Bounds on ground-state correlations in the attractive Hubbard model on the tetragonal lattice at n = 1

Spin-½ electrons move on an infinite three-dimensional lattice. The bond vectors, in the lattice basis, are of two types:
  α (in the layers): (1,0,0), (0,1,0), with t = 1
  β (between layers): (0,0,1), with t = 0.5
Each site has six bonds.

  H = −Σ_bonds t T_ij + Σ_sites (U/2) q_i²,

with T_ij = Σ_σ (c†_iσ c_jσ + h.c.) and q_i = n_i − 1. Here U = −2. There is n = 1 electron per site, and e is the ground-state energy per site. What can be proved about ⟨q(000)²⟩ and ⟨S(000)·S(001)⟩, with S_i the spin at i, and about other local means, in any ground state averaged over the translations and point symmetries of H? Sites are named by position, so 100 is the site at (1,0,0).

Bounds and proved ranges are rounded outwards (lower ends down, upper ends up). Percentages and ratios come from the printed numbers.

Averaging also over spin rotations and the particle–hole symmetry changes none of the means bounded here. The state's expectation values (moments) have the given density, and obey four more kinds of constraint. Minimizing and maximizing a mean over all symmetric moments that do so is a semidefinite program, whose dual certifies the range.

Positivity: ⟨O†O⟩ ≥ 0 for every O on one bond, and for all linear combinations of the following. Operators are taken from windows: those of radius 0 and 1, counted in bonds, around the sites 000 001 010 011 100 101 110 111 hold 8 and 32 sites. The largest supplies c_i; b_i. That of radius 0 supplies S_i; {n_i, n_i²}; c_i c_i; c†_i c_j; c_i c_j; q_i c_j; S_i c_j; c†_i c_j c_j; S_i S_j; S_i c_l. Here a pair i, j is a bond; l is two bonds from i; b_iσ = (2n_i,−σ − 1)c_iσ. Adjoints and all spin components are included. Positivity is also imposed for all O on the sites 000 001 010 011. These involve 494 moments and give e ≥ −2.495.

Energy: a ground state lies below every trial state. Uncorrelated sites, filled at random so as to minimize just the on-site terms, have energy −1. A BCS state (on-site pair amplitudes up to 0.14) gives e ≤ −2.240. Separate rods holding 5/9 of the bonds, in matrix-product states of bond dimension 50, give e ≤ −2.008. So the moments' energy is held below −2.240.

Stationarity: ⟨[H, O]⟩ = 0 for every number-conserving O. A search among O of low degree gave three independent equations with no new moments. Examples follow. We write P_ij = c†_i↑ c†_i↓ c_j↓ c_j↑ + h.c., X_ij = Σ_σ (c†_iσ c_jσ + h.c.)(n_i,−σ − ½), Y_ij = Σ_σ (c†_iσ c_jσ + h.c.)(n_i,−σ − n_j,−σ)², S_ij = ½ c†_i σ c_j + h.c. (σ being the Pauli matrices) and R_kij = c†_k↑ c†_k↓ (c_i↓ c_j↑ + c_j↓ c_i↑) + h.c.
O = Σ_σ (n_i,−σ − ½) c†_iσ c_jσ − h.c., with i = 200, j = 100, gives after merging equivalent terms
  −1 + 2⟨q(100)²⟩ − ⟨q(100) q(200)⟩ + 4⟨S(100)·S(200)⟩ + 2⟨P(100,200)⟩ − ⟨Y(100,200)⟩ + ⟨X(100,201)⟩ + 2⟨X(100,210)⟩ + ⟨X(000,200)⟩ − 0.5⟨q(200) T(100,201)⟩ + 2⟨S(200)·S(100,201)⟩ + ⟨R(200,100,201)⟩ − ⟨q(200) T(100,210)⟩ + 4⟨S(200)·S(100,210)⟩ + 2⟨R(200,100,210)⟩ − 0.5⟨q(200) T(100,300)⟩ + 2⟨S(200)·S(100,300)⟩ + ⟨R(200,100,300)⟩ = 0.
Without stationarity, the moments found at the lowest and highest ⟨q(000)²⟩ make it −1.29 and 1.51.
O = Σ_σ (n_i,−σ − ½) c†_iσ c_jσ − h.c., with i = 002, j = 001, gives after merging equivalent terms
  −0.5 + ⟨q(001)²⟩ − 0.5⟨q(001) q(002)⟩ + 2⟨S(001)·S(002)⟩ + ⟨P(001,002)⟩ − ⟨Y(001,002)⟩ + 4⟨X(001,012)⟩ + 0.5⟨X(000,002)⟩ − 2⟨q(002) T(001,012)⟩ + 8⟨S(002)·S(001,012)⟩ + 4⟨R(002,001,012)⟩ − 0.25⟨q(002) T(001,003)⟩ + ⟨S(002)·S(001,003)⟩ + 0.5⟨R(002,001,003)⟩ = 0.
Without stationarity, the moments found at the lowest and highest ⟨q(000)²⟩ make it −0.78 and 0.66.

Stability: the state is a ground state of H − μN for some chemical potential μ, so ⟨O†[H − μN, O]⟩ ≥ 0. This is imposed for linear combinations of one-site operators from the window of radius 0. Particle–hole symmetry allows μ = 0, so they may add or remove particles. For Hermitian O it is the sum rule ⟨[O, [H, O]]⟩ ≥ 0:
  O = q(000) gives ⟨T(000,001)⟩ + 4⟨T(000,010)⟩ ≥ 0.

The table has the proved ranges as constraints are added, and then as some are weakened again.
constraints | ⟨q(000)²⟩ | ⟨S(000)·S(001)⟩ | seconds
single bonds and energy | 0.050 to 0.984 | −0.713 to 0.231 | <0.1
positivity and energy | 0.372 to 0.853 | −0.201 to 0.084 | 5
+ stationarity | 0.401 to 0.797 | −0.197 to 0.084 | 6
+ stability | 0.402 to 0.797 | −0.195 to 0.083 | 6
no energy ceiling | 0.336 to 0.935 | −0.306 to 0.123 | 6
no energy ceiling and no stability | 0.000 to 1.000 | −0.658 to 0.250 | 4
For ⟨q(000)²⟩, stationarity narrows the range by 18%. With no ceiling it is 1.5 times as wide, and there stability cuts 40% of the range. For ⟨S(000)·S(001)⟩, stationarity narrows the range by 1.4%, and stability then narrows it by 1.1%. With no ceiling it is 1.5 times as wide, and there stability cuts 53% of the range.

With all constraints, the proved ranges are these, beside uncertified values.
mean | bonds apart | proved range | best trial state
⟨q(000)²⟩ | 0 | 0.402 to 0.797 | 0.537
⟨T(000,010)⟩ | 1 | 0.544 to 0.889 | 0.754
⟨T(000,001)⟩ | 1 | −0.214 to 0.978 | 0.390
⟨S(000)·S(001)⟩ | 1 | −0.195 to 0.083 | −0.014
⟨S(000)·S(010)⟩ | 1 | −0.184 to 0.029 | −0.053
⟨S(000)·S(110)⟩ | 2 | −0.198 to 0.100 | −0.002
⟨S(000)·S(011)⟩ | 2 | −0.141 to 0.086 | −0.0001
⟨q(000) q(010)⟩ | 1 | −0.606 to 0.362 | −0.071
⟨q(000) q(001)⟩ | 1 | −0.583 to 0.531 | −0.019
⟨q(000) q(011)⟩ | 2 | −0.671 to 0.687 | 0.0002
⟨q(000) q(110)⟩ | 2 | −0.670 to 0.703 | 0.002
⟨P(000,010)⟩ | 1 | −0.272 to 0.464 | 0.108
⟨P(000,001)⟩ | 1 | −0.471 to 0.521 | 0.056

The sign of the spin correlation is left open for ⟨S(000)·S(001)⟩, ⟨S(000)·S(010)⟩, ⟨S(000)·S(110)⟩ and ⟨S(000)·S(011)⟩. The energy itself is known to 21% of the 1.240 gained over the uncorrelated sites: −2.495 ≤ e ≤ −2.240.